Testing whether energies add for a linear rotor in an axial field

(a) A linear rotor has H = L² + V with V = 10 cos²θ + cos⁴θ, in units of its rotational constant. E₀ is its lowest energy. The ground state has no node, so work among functions of θ alone. Here ∇²ψ = ψ″ + ψ′ cot θ, with weight sin θ. With c = cos θ ∈ [−1, 1], V = c⁴ + 10c². Let e₁ and e₂ be the corresponding energies with V replaced by V₁ = c⁴ and by V₂ = 10c². Prove or refute the claim E₀ ≥ e₁ + e₂.
(b) As in (a), with V = 10 cos²θ + 2 cos⁴θ (which becomes 2c⁴ + 10c²) and V₁ = 2c⁴.
(c) As in (a), with V = 10 cos²θ + 6 cos⁴θ (which becomes 6c⁴ + 10c²) and V₁ = 6c⁴.

Bounds are rounded outwards (lower ones down, upper ones up). Percentages and bounds on e₁ + e₂ come from the rounded numbers as printed.

(a) Adding the two Hamiltonians counts the kinetic energy twice, so the claim is not automatic. For real W(θ), integrating ‖ψ′ + Wψ‖² by parts gives H = A†A + U, with A = d/dθ + W and U = V + div W − W², where div W = W′ + W cot θ. As A†A ≥ 0, H ≥ inf U, and a number lies under U if the difference can be written with no negative term.

For V₁. With W = (bc³ + ac) sin θ, U = b²c⁸ + (2ab − b²)c⁶ + (a² − 2ab + 5b + 1)c⁴ + (−a² + 3a − 3b)c² − a, and inf U is largest near a = −0.187 and b = −0.208. For W = (−c³/5 − c/5) sin θ,
  div W = 1/5 − c⁴ and W² = −c⁸/25 − c⁶/25 + c⁴/25 + c²/25
  U = c⁸/25 + c⁶/25 − c⁴/25 − c²/25 + 1/5
  U − 14/81 = c⁸/25 + c⁶/25 − c⁴/25 − c²/25 + 11/405 = (c² − 2/3)²(c⁴/25 + 7c²/75 + 11/180) + c⁴/180 ≥ 0
so e₁ ≥ 14/81 > 0.172.

For V₂. With W = (bc³ + ac) sin θ, U = b²c⁸ + (2ab − b²)c⁶ + (a² − 2ab + 5b)c⁴ + (−a² + 3a − 3b + 10)c² − a, and inf U is largest near a = −2.26 and b = −0.789. For W = (−39c³/50 − 113c/50) sin θ,
  div W = −39c⁴/10 − 111c²/25 + 113/50 and W² = −1521c⁸/2500 − 7293c⁶/2500 − 791c⁴/500 + 12769c²/2500
  U = 1521c⁸/2500 + 7293c⁶/2500 − 1159c⁴/500 + 1131c²/2500 + 113/50
  U − 113/50 = (1521/2500)c⁴(c² − 1/3)² + (8307/2500)c²(c² − 14/39)² + 787c²/32500 ≥ 0
so e₂ ≥ 113/50 = 2.26.

For V. Take ψ = 1 − 4c²/5, so that ψ′ = (8c/5) sin θ. Averaging over the normalized measure, ⟨cⁿ⁺²⟩/⟨cⁿ⟩ = (n + 1)/(n + 3) and odd moments vanish, so ⟨c²⟩ = 1/3, ⟨c⁴⟩ = 1/5, ⟨c⁶⟩ = 1/7 and ⟨c⁸⟩ = 1/9. Then
  norm = ⟨16c⁴/25 − 8c²/5 + 1⟩ = 16/125 − 8/15 + 1 = 223/375
  kinetic = ⟨−64c⁴/25 + 64c²/25⟩ = −64/125 + 64/75 = 128/375
  potential = ⟨16c⁸/25 + 24c⁶/5 − 15c⁴ + 10c²⟩ = 16/225 + 24/35 − 3 + 10/3 = 1717/1575
and E₀ ≤ (128/375 + 1717/1575)/(223/375) = 11273/4683 < 2.408.

So E₀ ≤ 2.408 < 2.432 ≤ e₁ + e₂, and the claim is false. Numerically (uncertified) e₁ ≈ 0.1893, e₂ ≈ 2.3050 and E₀ ≈ 2.3693, so the sum is off by 5.3% of the zero-point energy.

(b) For V₁. With W = (bc³ + ac) sin θ, U = b²c⁸ + (2ab − b²)c⁶ + (a² − 2ab + 5b + 2)c⁴ + (−a² + 3a − 3b)c² − a, and inf U is largest near a = −0.351 and b = −0.422. For W = (−5c³/12 − c/3) sin θ,
  div W = −25c⁴/12 + c²/4 + 1/3 and W² = −25c⁸/144 − 5c⁶/48 + c⁴/6 + c²/9
  U = 25c⁸/144 + 5c⁶/48 − c⁴/4 + 5c²/36 + 1/3
  U − 1/3 = 25c⁸/144 + 5c⁶/48 − c⁴/4 + 5c²/36 = c²(c² − 1/2)²(25c²/144 + 5/18) + c²(5/72 − c²/64) ≥ 0
so e₁ ≥ 1/3 > 0.33.

For V₂. With W = (bc³ + ac) sin θ, U = b²c⁸ + (2ab − b²)c⁶ + (a² − 2ab + 5b)c⁴ + (−a² + 3a − 3b + 10)c² − a, and inf U is largest near a = −2.26 and b = −0.789. For W = (−3c³/4 − 9c/4) sin θ,
  div W = −15c⁴/4 − 9c²/2 + 9/4 and W² = −9c⁸/16 − 45c⁶/16 − 27c⁴/16 + 81c²/16
  U = 9c⁸/16 + 45c⁶/16 − 33c⁴/16 + 7c²/16 + 9/4
  U − 9/4 = 9c⁸/16 + 45c⁶/16 − 33c⁴/16 + 7c²/16 = c²(c² − 1/3)²(9c²/16 + 51/16) + c²/12 ≥ 0
so e₂ ≥ 9/4 = 2.25.

For V. Take ψ = 1 − 4c²/5, so that ψ′ = (8c/5) sin θ. Averaging over the normalized measure, ⟨cⁿ⁺²⟩/⟨cⁿ⟩ = (n + 1)/(n + 3) and odd moments vanish, so ⟨c²⟩ = 1/3, ⟨c⁴⟩ = 1/5, ⟨c⁶⟩ = 1/7 and ⟨c⁸⟩ = 1/9. Then
  norm = ⟨16c⁴/25 − 8c²/5 + 1⟩ = 16/125 − 8/15 + 1 = 223/375
  kinetic = ⟨−64c⁴/25 + 64c²/25⟩ = −64/125 + 64/75 = 128/375
  potential = ⟨32c⁸/25 + 16c⁶/5 − 14c⁴ + 10c²⟩ = 32/225 + 16/35 − 14/5 + 10/3 = 1784/1575
and E₀ ≤ (128/375 + 1784/1575)/(223/375) = 11608/4683 < 2.48.

So E₀ ≤ 2.48 < 2.58 ≤ e₁ + e₂, and the claim is false. Numerically (uncertified) e₁ ≈ 0.359, e₂ ≈ 2.305 and E₀ ≈ 2.430, so the sum is off by 9.6% of the zero-point energy.

(c) For V₁. With W = (bc³ + ac) sin θ, U = b²c⁸ + (2ab − b²)c⁶ + (a² − 2ab + 5b + 6)c⁴ + (−a² + 3a − 3b)c² − a, and inf U is largest near a = −0.847 and b = −1.22. For W = (−4c³/3 − 5c/6) sin θ,
  div W = −20c⁴/3 + 3c²/2 + 5/6 and W² = −16c⁸/9 − 4c⁶/9 + 55c⁴/36 + 25c²/36
  U = 16c⁸/9 + 4c⁶/9 − 79c⁴/36 + 29c²/36 + 5/6
  U − 5/6 = 16c⁸/9 + 4c⁶/9 − 79c⁴/36 + 29c²/36 = c²(c² − 1/2)²(16c²/9 + 85/72) + (25/24)c²(c² − 7/10)² ≥ 0
so e₁ ≥ 5/6 > 0.83.

For V₂. With W = ac sin θ, U = a²c⁴ + (−a² + 3a + 10)c² − a, and inf U is largest near a = −2.20. For W = −(11c/5) sin θ,
  div W = 11/5 − 33c²/5 and W² = 121c²/25 − 121c⁴/25
  U = 121c⁴/25 − 36c²/25 + 11/5
  U − 523/250 = 121c⁴/25 − 36c²/25 + 27/250 = (24/5)(c² − 3/20)² + c⁴/25 ≥ 0
so e₂ ≥ 523/250 > 2.09.

For V. Take ψ = 1 − c², so that ψ′ = 2c sin θ. Averaging over the normalized measure, ⟨cⁿ⁺²⟩/⟨cⁿ⟩ = (n + 1)/(n + 3) and odd moments vanish, so ⟨c²⟩ = 1/3, ⟨c⁴⟩ = 1/5, ⟨c⁶⟩ = 1/7 and ⟨c⁸⟩ = 1/9. Then
  norm = ⟨c⁴ − 2c² + 1⟩ = 1/5 − 2/3 + 1 = 8/15
  kinetic = ⟨−4c⁴ + 4c²⟩ = −4/5 + 4/3 = 8/15
  potential = ⟨6c⁸ − 2c⁶ − 14c⁴ + 10c²⟩ = 2/3 − 2/7 − 14/5 + 10/3 = 32/35
and E₀ ≤ (8/15 + 32/35)/(8/15) = 19/7 < 2.72.

So E₀ ≤ 2.72 < 2.92 ≤ e₁ + e₂, and the claim is false. Numerically (uncertified) e₁ ≈ 0.893, e₂ ≈ 2.305 and E₀ ≈ 2.644, so the sum is off by 21% of the zero-point energy.